Rydberg blockade on a 16-site patch of the triangular lattice, at detuning Δ = 1

16 atoms sit on a triangular grid of spacing 1 (dots are empty):
 .   1   .   .
   2   3   4   .
 5   6   7   8
   9  10  11  12
 .  13  14  15
   .   .  16   .
A radius of 1.3 blockades 33 pairs. No such pair may be doubly excited. In units of half the Rabi frequency, H = −Σ σˣᵢ − Δk on the allowed configurations, where k counts excited atoms and Δ = 1. Bound the lowest energy E₀.

Bounds, including those on Hψ/ψ, ⟨k⟩ and the cliques' levels, are rounded outwards (lower ones down, upper ones up). Widths come from the printed bounds.

Keeping the blockade only inside the cliques {1,2,3}, {4,7,8}, {5,6,9}, {10,13,14}, {11,12,15}, {16} enlarges the space, which can only lower the energy. Each clique is then a superatom whose drive grows as √size, with lowest level −(1 + √(1 + 4×3))/2 > −2.303 and −(1 + √(1 + 4×1))/2 > −1.619, so E₀ ≥ −5×2.303 − 1.619 = −13.134.

Off-diagonal elements are ≤ 0, so E₀ ≥ min Hψ/ψ for any ψ > 0 (Barta). The N(k) configurations with k excitations leave at most F(k) atoms free to be excited. Take ψ = 0.83ᵏ. Then Hψ/ψ (last column) is lowest for an excited set that leaves the most free:
k | N | such a set | its free atoms | F | −k/0.83 − k − 0.83F ≥
0 | 1 | {} | {1…16} | 16 | −13.28
1 | 16 | {1} | {4…16} | 13 | −13
2 | 87 | {1,4} | {5,6,9…16} | 10 | −12.71
3 | 198 | {1,4,5} | {10…16} | 7 | −12.43
4 | 188 | {1,4,12,16} | {5,6,9,10,13} | 5 | −12.97
5 | 64 | {1,4,5,12,16} | {10,13} | 2 | −12.69
6 | 6 | {1,4,5,10,12,16} | {} | 0 | −13.23
So this ψ gives E₀ ≥ −13.28. From above, ψ = 0.85ᵏ weights the rows by N×0.7225ᵏ ≈ 1, 11.6, 45.4, 74.7, 51.2, 12.6, 0.853. The unrounded weights give ⟨k⟩ ≥ 3.037, so E₀ ≤ −(1 + 2/0.85)⟨k⟩ ≤ −10.18.

Now let ψ be any function of k. Barta gives E₀ ≥ −12.76 if every ratio r(k) = ψ(k+1)/ψ(k) has F(k)r(k) ≤ 12.76 − k − k/r(k−1). Rounding each down:
  r(0) = 12.76/16 → 0.797
  r(1) = (12.76 − 1 − 1/0.797)/13 → 0.808
  r(2) = (12.76 − 2 − 2/0.808)/10 → 0.828
  r(3) = (12.76 − 3 − 3/0.828)/7 → 0.876
  r(4) = (12.76 − 4 − 4/0.876)/5 → 0.838
  r(5) = (12.76 − 5 − 5/0.838)/2 → 0.896
and finally 12.76 − 6 − 6/0.896 ≈ 0.064 ≥ 0. This is a tridiagonal eigenproblem with squared off-diagonals (k+1)F(k) = 16, 26, 30, 28, 25, 12. Rayleigh's upper bound replaces F(k) by its mean (k+1)N(k+1)/N(k), giving 16, 2²×87/16 ≈ 21.8, 3²×198/87 ≈ 20.5, 4²×188/198 ≈ 15.2, 5²×64/188 ≈ 8.51, 6²×6/64 ≈ 3.38.

Or each excited atom brings its own factor:
atoms | neighbours | factor | true occupation ≈
1, 16 | 1: {2,3} | 1.06 | 0.63
4, 13 | 4: {3,7,8} | 0.94 | 0.51
5, 12 | 5: {2,6,9} | 0.9 | 0.42
2, 15 | 2: {1,3,5,6} | 0.59 | 0.03
8, 9 | 8: {4,7,11,12} | 0.59 | 0.03
3, 14 | 3: {1,2,4,6,7} | 0.59 | 0.02
6, 11 | 6: {2,3,5,7,9,10} | 0.81 | 0.15
7, 10 | 7: {3,4,6,8,10,11} | 0.76 | 0.08
Of the 560 configurations, none is worse than the first of these three:
  {2,7,9,12,14} excited, none free: −5 − 3/0.59 − 1/0.76 − 1/0.9 ≥ −12.512
  {1,4,5,10,12,16} excited, none free: −6 − 2/1.06 − 1/0.94 − 2/0.9 − 1/0.76 ≥ −12.489
  {1,4,6,11,13,16} excited, none free: −6 − 2/1.06 − 2/0.94 − 2/0.81 ≥ −12.484
So E₀ ≥ −12.512, against −13.28 with one factor.

Barta's and Rayleigh's bounds, each optimized separately, with parameters counted after symmetry and widths relative to the 4.954 that driving provably gains below −6:
  ψ(k), from the two tridiagonal eigenvalues (6 parameters): [−12.7529, −10.2589], 50%
  a factor per excited atom (8 parameters): [−12.4901, −10.9150], 32%
  × a function of k (13 parameters): [−11.8044, −10.9229], 18%
  × a factor per free atom (20 parameters): [−11.1646, −10.9502], 4.3%
  × pair factors at distance 2 in the blockade graph (38 parameters, 0.1 s): [−11.0895, −10.9516], 2.8%
  eigenvector (all 560 configurations): [−10.9541, −10.9540]

Elsewhere ψ(k) gives [−3.45, −3.20] at Δ = −4, [−9.41, −7.69] at Δ = 0, [−16.95, −14.10] at Δ = 2 and [−120.61, −120.16] at Δ = 20. For large Δ the ends approach −6Δ − 12/Δ and −6Δ − 3.38/Δ.